The anatomy of a DQG certificate for H₂PNH⁺, (4e, 4o)

The model geometry is planar Cs, with these bond lengths in Å: P–N 1.52; N–H1 1.02; P–H2 1.41; P–H3 1.40. Angles: H2–P–N 129°, H3–P–N 116°, H1–N–P 128°. Dihedral: H2–P–N–H1 0°. H is the Coulomb Hamiltonian of 4 electrons in the 4 natural orbitals of a ¹A′ CASSCF/def2-SVP solution, with 10 inner orbitals (9 a′, 1 a″) kept full. This finite model is defined by its integrals in double precision, and its lower bounds say nothing about the continuum.

Orbitals (Cs labels; main atomic weights):
1 (a′): σ(N–H1); N 2p 50%, H1 1s 33%
2 (a″): π(P–N); N 2p 53%, P 3p 46%
3 (a″): π*(P–N); P 3p 53%, N 2p 47%
4 (a′): σ*(N–H1); H1 1s 59%, N 2p 21%

The determinant Φ with occupations |2200⟩ lies at −396.4315 hartree. E is H's lowest singlet eigenvalue, in millihartree (mEh) from there, and −E will be called the correlation energy. Which spin and symmetry blocks of the D, Q and G conditions carry the lower bound, and which squares hold its slack?

Energy bounds are rounded outwards (lower ones down, upper ones up). The gaps and percentages that follow come from the printed numbers, except the channels' shares in Φ and Ψ, which are rounded to add up to 100%.

⟨H⟩ is linear in the one- and two-electron density matrices (the moments), so its minimum under conditions that every state obeys is a lower bound, here certified in interval arithmetic. The minimizing moments are called the optimum. With annihilators a, occupations n = a†a and their total N, ⟨B†B⟩ ≥ 0 for any linear combination B of monomials aa (D), a†a† (Q) or a†a (G). For aaa (T1) or a†aa (T2), the three-electron terms cancel in ⟨B†B + BB†⟩ ≥ 0. T2′ is ⟨B†B + CC†⟩ ≥ 0, where C is of type a†aa and B adds single annihilators to it. The moments are spin-invariant, and obey the sum rules ⟨X(N − 4)⟩ = ⟨XS_z⟩ = 0 for X = 1 or a†a. So the 4 electrons form 3 singlet and 3 triplet pairs, as do the 4 holes. The singlet operators are P(p,q) = (a_p↑a_q↓ + a_q↑a_p↓)/√2, P(p,p) = a_p↑a_p↓ and C(p,q) = (a†_p↑a_q↑ + a†_p↓a_q↓)/√2, and the triplets are represented by R(p,q) = a_p↑a_q↑ and M(p,q) = a†_p↑a_q↓. Each condition thus splits into a singlet and a triplet channel, which are matrices with a row for each operator.

Full CI (12 ¹A′ functions) gives a state Ψ with the leading weights |2200⟩ 0.9363, |2020⟩ 0.0526, |0202⟩ 0.0067, |1111⟩ 0.0036, |0022⟩ 0.0005, |0220⟩ 0.0002 and occupations 1.981, 1.890, 0.110, 0.018. Ψ proves E ≤ −58.7261 and is numerically exact, so a lower bound's gap to that is its own slack. DQG gives E ≥ −60.88 in 0.03 s, a gap of 2.1539 mEh, or 3.7% of the correlation energy.

The multipliers found write H − L = Σ w B†B, with L the bound and w ≥ 0 in mEh, up to the sum rules and the spin average. So in Φ the squares add up to −L = 60.88 mEh. These are the largest, with the leading terms of each normalized B (all such details are uncertified).
block | terms of B that annihilate Φ | its other terms | w | ⟨B†B⟩ in Φ | product
G singlet A′ | 0.97 C(1,4) + 0.17 C(2,3) + … | 0.10 C(4,1) + 0.10 C(3,2) − 0.04 C(1,1) + 0.04 C(2,2) | 1149 | 0.018 | 20.7
G singlet A′ | 0.65 C(2,3) + 0.39 C(4,4) − 0.36 C(3,3) + … | 0.36 C(1,1) − 0.36 C(2,2) + 0.15 C(3,2) + … | 585 | 0.024 | 14.0
G triplet A′ | 0.99 M(1,4) + … | −0.09 M(4,1) − 0.05 M(3,2) | 638 | 0.011 | 7.02
G triplet A′ | 0.67 M(2,3) + 0.52 M(3,3) − 0.50 M(1,1) + … | −0.16 M(3,2) + … | 195 | 0.026 | 5.07
That is 77% of the sum.

In Ψ they add up to the gap, and the bound would be exact if every B annihilated Ψ. These are the largest there.
block | terms of B that annihilate Φ | its other terms | w | ⟨B†B⟩ in Ψ | product
G singlet A″ | 0.89 C(1,2) + 0.33 C(4,3) − 0.26 C(3,4) + … | none above 0.01 | 197 | 0.0040 | 0.788
G singlet A′ | 0.65 C(2,3) + 0.39 C(4,4) − 0.36 C(3,3) + … | 0.36 C(1,1) − 0.36 C(2,2) + 0.15 C(3,2) + … | 585 | 0.00051 | 0.298
G triplet A′ | 0.67 M(2,3) + 0.52 M(3,3) − 0.50 M(1,1) + … | −0.16 M(3,2) + … | 195 | 0.00082 | 0.160
G singlet A′ | 0.97 C(1,4) + 0.17 C(2,3) + … | 0.10 C(4,1) + 0.10 C(3,2) − 0.04 C(1,1) + 0.04 C(2,2) | 1149 | 0.00014 | 0.161
That is 65% of the sum.

Each channel's share of those two sums, over all its squares before rounding, and the bound without it:
channel | rows | in Φ | in Ψ | E ≥ without it | factor on the gap
D singlet | 10 | 6% | 3% | −61.78 | ×1.42
D triplet | 6 | < 1% | 6% | −60.88 | ×1.00
Q singlet | 10 | 6% | 3% | −61.93 | ×1.49
Q triplet | 6 | < 1% | 6% | −60.88 | ×1.00
G singlet | 16 | 65% | 69% | −123.7 | ×30.2
G triplet | 16 | 23% | 13% | −62.83 | ×1.91

Without the G singlet, the optimum violates G, for example on orbitals 1 [σ(N–H1)], 2 [π(P–N)], 3 [π*(P–N)] and 4 [σ*(N–H1)]. Take B₁ = a†₃↑a₂↑, B₂ = a†₂↓a₃↓ and B₃ = a†₁↑a₄↑.
rounded mean of | Ψ | optimum
B₁†B₁ = n₂↑(1−n₃↑) = n₂↑ − n₂↑n₃↑ | 0.945 | 0.942
B₂†B₂ = (1−n₂↓)n₃↓ = n₃↓ − n₂↓n₃↓ | 0.055 | 0.058
B₃†B₃ = (1−n₁↑)n₄↑ = n₄↑ − n₁↑n₄↑ | 0.009 | 0.038
B₁†B₂ = a†₂↑a₃↑a†₂↓a₃↓ = a†₂↑a†₂↓a₃↓a₃↑ | −0.224 | −0.234
B₁†B₃ = a†₂↑a₃↑a†₁↑a₄↑ = −a†₁↑a†₂↑a₄↑a₃↑ | −0.017 | −0.187
B₂†B₃ = a†₃↓a₂↓a†₁↑a₄↑ = −a†₁↑a†₃↓a₄↑a₂↓ | 0.005 | −0.004
For B = B₁ + 2B₂ + 2B₃, the last column gives ⟨B†B⟩ = 0.942 + 4×0.058 + 4×0.038 − 4×0.234 − 4×0.187 − 8×0.004 = −0.390, against 0.277 in Ψ.

Without the G triplet, the optimum violates G, for example on orbitals 1 [σ(N–H1)], 2 [π(P–N)], 3 [π*(P–N)] and 4 [σ*(N–H1)]. Take B₁ = a†₃↑a₂↓, B₂ = a†₂↑a₃↓ and B₃ = a†₁↑a₄↓.
rounded mean of | Ψ | optimum
B₁†B₁ = n₂↓(1−n₃↑) = n₂↓ − n₂↓n₃↑ | 0.9433 | 0.9434
B₂†B₂ = (1−n₂↑)n₃↓ = n₃↓ − n₂↑n₃↓ | 0.0535 | 0.0544
B₃†B₃ = (1−n₁↑)n₄↓ = n₄↓ − n₁↑n₄↓ | 0.0076 | 0.0097
B₁†B₂ = a†₂↓a₃↑a†₂↑a₃↓ = −a†₂↑a†₂↓a₃↓a₃↑ | 0.2238 | 0.2264
B₁†B₃ = a†₂↓a₃↑a†₁↑a₄↓ = −a†₁↑a†₂↓a₄↓a₃↑ | 0.0178 | 0.0493
B₂†B₃ = a†₃↓a₂↑a†₁↑a₄↓ = −a†₁↑a†₃↓a₄↓a₂↑ | 0.0056 | 0.0061
For B = B₁ − 4B₂ − 2B₃, the last column gives ⟨B†B⟩ = 0.9434 + 16×0.0544 + 4×0.0097 − 8×0.2264 − 4×0.0493 + 16×0.0061 = −0.0582, against 0.0577 in Ψ.

Without the Q singlet, the optimum violates Q, for example on orbitals 1 [σ(N–H1)], 2 [π(P–N)] and 3 [π*(P–N)]. Take B₁ = a†₃↑a†₃↓, B₂ = a†₂↑a†₂↓ and B₃ = a†₁↑a†₁↓.
rounded mean of | Ψ | optimum
B₁†B₁ = (1−n₃↑)(1−n₃↓) = 1 − n₃↑ − n₃↓ + n₃↑n₃↓ | 0.943 | 0.943
B₂†B₂ = (1−n₂↑)(1−n₂↓) = 1 − n₂↑ − n₂↓ + n₂↑n₂↓ | 0.053 | 0.056
B₃†B₃ = (1−n₁↑)(1−n₁↓) = 1 − n₁↑ − n₁↓ + n₁↑n₁↓ | 0.007 | 0.009
B₁†B₂ = a₃↓a₃↑a†₂↑a†₂↓ = a†₂↑a†₂↓a₃↓a₃↑ | −0.224 | −0.227
B₁†B₃ = a₃↓a₃↑a†₁↑a†₁↓ = a†₁↑a†₁↓a₃↓a₃↑ | −0.014 | −0.040
B₂†B₃ = a₂↓a₂↑a†₁↑a†₁↓ = a†₁↑a†₁↓a₂↓a₂↑ | 0.004 | −0.005
For B = B₁ + 3B₂ + 3B₃, the last column gives ⟨B†B⟩ = 0.943 + 9×0.056 + 9×0.009 − 6×0.227 − 6×0.040 − 18×0.005 = −0.164, against 0.127 in Ψ.

Without the D singlet, the optimum violates D, for example on orbitals 2 [π(P–N)], 3 [π*(P–N)] and 4 [σ*(N–H1)]. Take B₁ = a₂↓a₂↑, B₂ = a₃↓a₃↑ and B₃ = a₄↓a₄↑.
rounded mean of | Ψ | optimum
B₁†B₁ = n₂↑n₂↓ | 0.943 | 0.943
B₂†B₂ = n₃↑n₃↓ | 0.053 | 0.055
B₃†B₃ = n₄↑n₄↓ | 0.007 | 0.008
B₁†B₂ = a†₂↑a†₂↓a₃↓a₃↑ | −0.224 | −0.228
B₁†B₃ = a†₂↑a†₂↓a₄↓a₄↑ | −0.004 | −0.025
B₂†B₃ = a†₃↑a†₃↓a₄↓a₄↑ | 0.002 | −0.009
For B = B₁ + 3B₂ + 2B₃, the last column gives ⟨B†B⟩ = 0.943 + 9×0.055 + 4×0.008 − 6×0.228 − 4×0.025 − 12×0.009 = −0.106, against 0.112 in Ψ.

Dropping a single symmetry block of G gives these lower bounds, and factors on the gap.
symmetry | rows | singlet | triplet
A′ | 8 | −123.7 (×30.2) | −62.83 (×1.91)
A″ | 8 | −62.58 (×1.79) | −60.88 (×1.00)

Adding three-index channels to DQG, one at a time:
added | rows | E ≥ | gap closed | seconds
T1 doublet | 20 | −58.8640 | 94% | 0.03
T1 quartet | 4 | −60.88 | 0% | 0.03
T2′ doublet | 68 | −58.7381 | 99.4% | 0.05
T2′ quartet | 24 | −58.8640 | 94% | 0.03
all four | 116 | −58.7377 | 99.5% | 0.07